Stretching zero-point energy of bromoiodoacetylene

Consider the 3 bonds of bromoiodoacetylene (SMILES BrC#CI), leaving out all other motion: 1 is C–Br (1.794 Å, a = 1.66 Å⁻¹); 2 is C–C (1.205 Å, a = 1.94 Å⁻¹); 3 is C–I (1.990 Å, a = 1.52 Å⁻¹). With Δrᵢ a bond's extension and aᵢ its Morse parameter, let xᵢ = aᵢΔrᵢ ∈ ℝ, pᵢ = −i∂/∂xᵢ and yᵢ = 1 − exp(−xᵢ). Wilson's kinetic matrix and B3LYP/def2-TZVPP force constants, rounded and without couplings under 0.4%, give symmetric matrices g and f. In cm⁻¹, H = p·gp + y·fy, with

p·gp = 4.46p₁² + 10.57p₂² + 3.553p₃² − 9.048p₁p₂ − 8.285p₂p₃,
y·fy = 39460y₁² + 109500y₂² + 37910y₃² + 3967y₁y₂ − 421.1y₁y₃ + 3816y₂y₃.

Bound its lowest eigenvalue E. All claims are about this model, not about experiment.

Bounds, including any figure marked "at least", are rounded outwards (lower ones down, upper ones up); within lower bounds, ε and d·η/2 are rounded up, while the full N is shrunk slightly. The percentages below come from the printed numbers.

Uncoupled, each bond would be a Morse oscillator with energy √(gᵢᵢfᵢᵢ) − gᵢᵢ/4, in all 418.399 + 1073.190 + 366.119 = 1857.708. Since |2gᵢⱼpᵢpⱼ| ≤ ε(gᵢᵢpᵢ² + gⱼⱼpⱼ²) for ε = |gᵢⱼ|/√(gᵢᵢgⱼⱼ), and likewise for f, paying for the cross terms leaves the shares (0.341, −0.335, 0.324) of the gᵢᵢ and (0.963, 0.939, 0.964) of the fᵢᵢ. With a share that is negative, this way of separating the bonds gives no useful bound.

Completing a square with any vector field F(x) gives p·gp ≥ div F − F·g⁻¹F. Take F = N(y − η) for a matrix N with diagonal d, so that div F = Σdᵢ(1 − yᵢ), and put η = f⁻¹d/2. What remains is a quadratic form, and

E ≥ tr N − d·η/2 whenever f − Nᵀg⁻¹N ⪰ 0.

For N = diag(93.8, 290.4, 70.4) that matrix has the pivots 29600, 19900, 61.7, and E ≥ 454.6 − 0.28. The choice N = √(gf) makes the matrix vanish. Its trace is half the sum of the harmonic frequencies 245.6, 791.7, 2247.3, which before their rounding is at least 1642.27. It has d = (336.47, 1026.13, 279.67) and η = (0.00405, 0.00455, 0.00348), whose unrounded values give d·η/2 ≤ 3.51. A rounded version that passes the test exactly is N = [336.45, −379.87, −84.59; −122.17, 1026.1, −112; −87.44, −367.61, 279.66], which gives 1638.70.

From above, take the product of exp(−bᵢ(1 − mᵢ)xᵢ + bᵢyᵢ), with b = (94.06, 101.8, 103.3) and means ⟨y⟩ = m = (0.0051, 0.00474, 0.00463). Its energy is 926.81 (kinetic) + 926.61 (variances) + 4.47 (m·fm). Ritz's method multiplies it by polynomials in y. Each distance below is to the best opposite bound, 1638.76 or 1639.13, relative to the anharmonic correction 3.51.

method | bound | distance | time
N diagonal | ≥ 454.32 | 33800% | 20 ms
N on bonds that meet (7 entries) | ≥ 1501.9 | 3910% | 30 ms
N full (9 entries) | ≥ 1638.76 | 11% | 4 ms
degree 0 (1 function) | ≤ 1857.9 | 6240% | 20 ms
degree 2 (10 functions) | ≤ 1698.7 | 1710% | 20 ms
degree 4 (35 functions) | ≤ 1661.6 | 651% | 20 ms
degree 6 (84 functions) | ≤ 1648.6 | 280% | 20 ms
degree 8 (165 functions) | ≤ 1643.3 | 129% | 30 ms
degree 12 (455 functions) | ≤ 1640.0 | 35% | 30 ms
degree 16 (969 functions) | ≤ 1639.26 | 14% | 40 ms
degree 24 (2925 functions) | ≤ 1639.14 | 11% | 100 ms
degree 40 (12341 functions) | ≤ 1639.13 | 11% | 800 ms

So 1638.76 ≤ E ≤ 1639.13 for bromoiodoacetylene, and the uncoupled value is too high by at least 210.

Forcing some entries of N to zero, and maximizing its trace again, shows what the 3 kinds of pair with the largest |NᵢⱼNⱼᵢ| are worth; the loss is the fall in the lower bound. Couplings are relative to the geometric mean of the diagonal, and the correlation of the y's is the Ritz state's.

pairs | bonds | in g | in f | correlation | loss
(1,2) | C–Br, C–C | −0.659 | 0.030 | −0.395 | 500
(2,3) | C–C, C–I | −0.676 | 0.030 | −0.407 | 510
(1,3) | C–Br, C–I | 0 | −0.005 | −0.246 | 140

Gaps and ratios use the printed bounds unless stated. Intermediate decimals and uncertified values are each rounded from full precision. The final lower bound is that of the full N, kept to eight decimals. The rounded N that is printed proves less.